Local-energy lower bounds in the M = 0⁺ sector of charges −3, −2, +3 with masses 1, 1, ∞ in a plane

Particles 1, 2 and 3 have charges −3, −2, +3 and masses 1, 1, ∞, and move in a continuous plane, with 1/r potentials. With ħ = 1,
H = p₁²/2 + p₂²/2 − 9/r₁ − 6/r₂ + 6/r₁₂,
where r₁ and r₂ are measured from particle 3.
The M = 0⁺ sector has angular momentum 0 and even parity under reflection. Its continuum starts at E∞ = −162, the 1s energy of the pair (1, 3). Bound the bottom E₁ of its spectrum from below without knowing any higher level, with gaps relative to |E∞|.

Bounds and the final range are rounded outwards (lower ends down, upper ends up). Gaps come from the printed numbers.

Barta's inequality. Take φ = exp(−S), which needn't be normalizable. Writing ψ = φf gives ⟨H⟩ = ∫ |φ|² Σᵢ|∇ᵢf|²/(2mᵢ) + ⟨Hφ/φ⟩, so E₁ is at least the infimum of the local energy Hφ/φ = V + Σᵢ(ΔᵢS − |∇ᵢS|²)/(2mᵢ). The poles of the potential V cancel if S's slope in each distance is exactly that pair's reduced mass times its attraction, divided by ½ (in a plane), here 1 × 9/0.5, 1 × 6/0.5 and −0.5 × 6/0.5. That gives S₀ = 18r₁ + 12r₂ − 6r₁₂ and, with θᵢ the angle at particle i,
Hφ/φ = −270 + 108 cos θ₁ + 72 cos θ₂.
This is least on a straight line, since a stationary triangle would need all three cosines' coefficients to share a strict sign. With particle 1, 2 or 3 in the middle it is −306, −234 or −90, so E₁ ≥ −306. Dropping the repulsion gives −234, which is better. From above, 126 Hylleraas terms give E₁ ≤ −162.44.

Cubic corrections. Take S = S₀ + P/(ℓ² + r₁² + r₂²) with ℓ = 0.1, where the cubic P leaves those slopes unchanged wherever two particles meet. Hφ/φ is concave in P, so the best P solves a convex problem. Its terms were dropped one at a time, always the one least missed on a sample of triangles. The table admits them in the reverse order, and gives the best bound so far:
term added | E₁ ≥ | gap/|E∞|
r₂(r₁² − r₁₂²) | −306 | 0.89
r₁₂² | −263 | 0.62
r₁³ | −221.3 | 0.36
r₂³ | −219 | 0.35
r₁(r₂² − r₁₂²) | −217.7 | 0.34
r₁₂³ | −216.2 | 0.33
[r₁r₂(r₁ + r₂ − r₁₂) + r₁₂(r₁² + r₂²)/2] | −205.2 | 0.26
r₁² | −203.2 | 0.25
r₂² | −200.5 | 0.23
r₁₂(r₁² − r₂²) | −200.5 | 0.23
With all the terms, ℓ = 0.02 gives −214.6, ℓ = 0.05 gives −204.5 and ℓ = 0.3 gives −213.7.

Certificates. Clearing denominators turns Hφ/φ − E into a polynomial of degree 11, and its Bernstein coefficients are checked to be nonnegative on boxes of size and shape that cover all triangles, however large. With P's coefficients rounded, which can cost a little,
P = 0.18r₁₂² − 3.8r₂(r₁² − r₁₂²) proves E₁ ≥ −266;
P = 0.24r₁₂² − 3.2r₁³ − 2.4r₂(r₁² − r₁₂²) proves E₁ ≥ −222.2;
P = 0.27r₁² + 0.21r₂² + 0.18r₁₂² − 6.8r₁³ − 4.6r₂³ − 2.6r₁₂³ − 3.5r₁(r₂² − r₁₂²) − 5.2r₂(r₁² − r₁₂²) + 4.7[r₁r₂(r₁ + r₂ − r₁₂) + r₁₂(r₁² + r₂²)/2] proves E₁ ≥ −202.6. On a few triangles, the local energy of S₀ compares as follows with that for the last P, whose three parts use the unrounded slopes:
r₁, r₂, r₁₂ | Hφ/φ for S₀ | S's three slopes | V | terms linear in S | quadratic term | Hφ/φ
0.03, 0.06, 0.03 | −306 | 17.8, 10.9, −3.87 | −200 | 276 | −260 | −184
0.03, 0.06, 0.06 | −180 | 17.8, 11.5, −2.85 | −300 | 331 | −192 | −161
0.03, 0.15, 0.18 | −90 | 18.1, 8.83, −1.07 | −306.7 | 304.9 | −175.6 | −177.4
0.06, 0.03, 0.03 | −234 | 15.6, 12.2, −4.08 | −150 | 197 | −199 | −152
0.06, 0.09, 0.12 | −133 | 16.2, 10.9, −1.59 | −166.67 | 132.24 | −160.58 | −195.01
0.09, 0.12, 0.15 | −148 | 14.7, 10.1, −1.01 | −110 | 70 | −142 | −182
0.15, 0.06, 0.12 | −193 | 11.3, 12.7, −1.82 | −110 | 116 | −136 | −130
0.18, 0.24, 0.3 | −148 | 13.4, 9.36, −0.587 | −55 | 25 | −124 | −154

What holds the cubic bound down at ℓ = 0.1. The dual optimum (uncertified) is a distribution over the triangles where Hφ/φ is least. Each row merges nearby triangles and shows the heaviest:
weight | r₁, r₂, r₁₂
49% | 0.061, 0.114, 0.156
16% | 0.0326, 0.0326, ≈ 0 (flat)
14% | infinitely large, as ≈ 0 : 1.00 : 1.00 (flat)
11% | infinitely large, as 1.00 : 1.00 : ≈ 0 (flat)
6% | ≈ 0, 0.106, 0.106 (flat)
4% | 0.0725, ≈ 0, 0.0725 (flat)
< 1% | all others

Higher degrees. Take S = S₀ + P/(ℓ² + r₁² + r₂²)ⁿ, with P of degree 2n + 1 and ℓ from a coarse scan:
n | coefficients | ℓ | E₁ ≥ | gap/|E∞| | seconds
1 | 10 | 0.1 | −200.5 | 0.23 | 0.8
2 | 40 | 0.1 | −168.17 | 0.035 | 4
3 | 98 | 0.1 | −163.66 | 0.0075 | 40
So −163.66 ≤ E₁ ≤ −162.44. The binding energy lies between 0.44 and 1.66.